Quantum bond vibrations in a C₂₅H₁₅⁻ skeleton with six six-membered rings

In a Su–Schrieffer–Heeger model without Coulomb terms, 26 π electrons in all, each of spin ½, move on 25 carbon atoms, bonded along 1–2–3–4–5–6–7–8–9–10–11–12–13–14–1, 2–25–24–23–4, 3–12, 5–10, 7–18–17–16–15–8, 16–22–21–20–19–17. The one-electron matrix h has −t on each of the 30 bonds, and each t is the coordinate of its own untruncated oscillator, with the potential (t − 1)²/κ and the quantum ω. In units of an unstrained bond's hopping, κ = 0.8 and ω = 0.1. Enclose the ground energy E, counted from the free oscillators' zero-point energy.

Bounds are rounded outwards (lower ones down, upper ones up), and both terms of a bond's energy are rounded so as to lower it. The tables' gaps come from the printed numbers.

At t = 1, det(x + h) = x(x − 1)²(x + 1)²(x²⁰ − 28x¹⁸ + 333x¹⁶ − 2205x¹⁴ + 8953x¹² − 23120x¹⁰ + 38041x⁸ − 38702x⁶ + 22587x⁴ − 6392x² + 549). The occupied Hückel levels are −2.556, −2.366, −2.049, −1.759, −1.676, −1.430, −1.257, −1.152, −1.000, −1.000, −0.822, −0.377, 0, which before rounding give −34.887. A Lewis structure that doubles 2–25, 3–4, 5–6, 7–18, 8–15, 9–10, 11–12, 13–14, 16–22, 17–19, 20–21, 23–24, at t = 1.8, gives E ≤ −12·2.8 = −33.6.

At any geometry the electrons' energy is at least −tr|X| + μ, with X = h − μ, and tr|X| ≤ tr(A + XA⁻¹X)/2 for every matrix A > 0. That is quadratic in the t's, so H lies above a set of softened harmonic oscillators. For μ = 0 and a diagonal A, each atom adds −A/2. A bond gains −ct², with c the mean of 1/A on its two atoms, and its ground energy is −c/(1 − κc) + (ω/2)(√(1 − κc) − 1).
A = 2.4, as in McClelland's bound, gives E ≥ −25·1.2 − 30(0.625 + 0.0092) = −49.026. Better, take A = 2.2 on the 15 atoms with two bonds and 2.6 on the ten atoms with three bonds:
seven bonds of type 2–2: c = 5/11, 1 − κc = 7/11, energy −0.7143 − 0.0102
16 bonds of type 2–3: c = 60/143, 1 − κc = 95/143, energy −0.6316 − 0.0093
seven bonds of type 3–3: c = 5/13, 1 − κc = 9/13, energy −0.5556 − 0.0084
So E ≥ −(15·2.2 + 10·2.6)/2 − 7·0.7245 − 16·0.6409 − 7·0.564 = −48.7739.

From above, relaxing the bonds to t = 1 + κp, with p the bond order, moves the levels to −3.68, −3.44, −2.99, −2.63, −2.44, −2.15, −1.86, −1.74, −1.48, −1.40, −1.27, −0.65, 0, at an elastic cost of 8.313. From the unrounded levels, that determinant gives E ≤ −43.168, and mixing in states with one phonon and one electron–hole pair gives E ≤ −43.277 (60 ms). The unrounded levels' HOMO–LUMO gap goes from 0.377 to 0.654. The tables give upper minus lower bound relative to the upper bound's gain over Hückel, here 8.390. The choice A = |X|, with μ at the Fermi level, makes the inequality exact at one geometry. At the relaxed one its diagonal is 1.88, 2.33, 2.24, 2.27, 2.25, 1.88, 2.30, 2.33, 1.80, 2.33, 1.76, 2.33, 1.88, 2.06, 1.83, 2.32, 2.31, 1.86, 1.96, 2.01, 2.02, 1.96, 1.93, 2.05, 1.92. The first two rows are worked above, and each later bound is a separate certificate with a full matrix A.
A | E ≥ | gap
a number | −49.026 | 69%
by number of bonds | −48.7739 | 66%
|X| with every t ≈ 1.46 | no bound: the oscillators are unstable | undefined
|X| at the relaxed geometry | −43.713 | 5.2%
optimized (70 ms) | −43.673 | 4.7%

At the relaxed geometry the comparison potential touches the true one and is convex, so for classical nuclei that geometry is the global minimum (to 10⁻⁶ in energy). The optimized A leaves frequencies of 0.44 to 0.83 times ω. Against the determinant it loses 0.505, 5.3% of that in the potential's minimum and 94.7% in zero-point energy, while the phonon admixture gains 0.109. Uncertified:
bonds | Hückel p | relaxed t | mean t in the lower bound
1–2, 2–25 | 0.55 | 1.43 | 1.43
1–14 | 0.68 | 1.55 | 1.54
2–3 | 0.53 | 1.44 | 1.43
3–4 | 0.55 | 1.44 | 1.44
3–12 | 0.49 | 1.38 | 1.38
4–5 | 0.43 | 1.31 | 1.32
4–23 | 0.61 | 1.51 | 1.50
5–6 | 0.68 | 1.58 | 1.56
5–10 | 0.46 | 1.35 | 1.35
6–7 | 0.54 | 1.41 | 1.42
7–8 | 0.46 | 1.37 | 1.36
7–18 | 0.61 | 1.50 | 1.49
8–9 | 0.58 | 1.46 | 1.46
8–15 | 0.59 | 1.47 | 1.46
9–10, 17–18 | 0.60 | 1.49 | 1.48
10–11 | 0.57 | 1.46 | 1.45
11–12 | 0.57 | 1.46 | 1.46
12–13 | 0.56 | 1.46 | 1.45
13–14 | 0.66 | 1.52 | 1.52
15–16 | 0.61 | 1.51 | 1.49
16–17 | 0.48 | 1.39 | 1.39
16–22 | 0.54 | 1.39 | 1.40
17–19 | 0.54 | 1.40 | 1.41
19–20, 21–22 | 0.73 | 1.62 | 1.60
20–21 | 0.59 | 1.42 | 1.44
23–24 | 0.64 | 1.50 | 1.50
24–25 | 0.69 | 1.57 | 1.56

one change | range of relaxed t | E ≥, relaxed A | E ≥, optimized A | E ≤ | gap
ω = 0.03 | as above | −43.332 | −43.327 | −43.202 | 1.5%
ω = 0.3 | as above | −44.801 | −44.572 | −43.461 | 13%
ω = 0.5 | as above | −45.889 | −45.400 | −43.613 | 20%
ω = 1 | as above | −48.610 | −47.300 | −43.913 | 38%
κ = 0.1 | 1.04 to 1.07 | −35.999 | −35.998 | −35.938 | 5.7%
κ = 0.2 | 1.08 to 1.15 | −37.107 | −37.103 | −36.988 | 5.5%
κ = 0.3 | 1.12 to 1.23 | −38.211 | −38.204 | −38.037 | 5.3%
κ = 1.2 | 1.43 to 1.97 | unstable | −48.035 | −47.474 | 4.5%
κ = 1.5 | 1.51 to 2.24 | unstable | −51.317 | −50.629 | 4.4%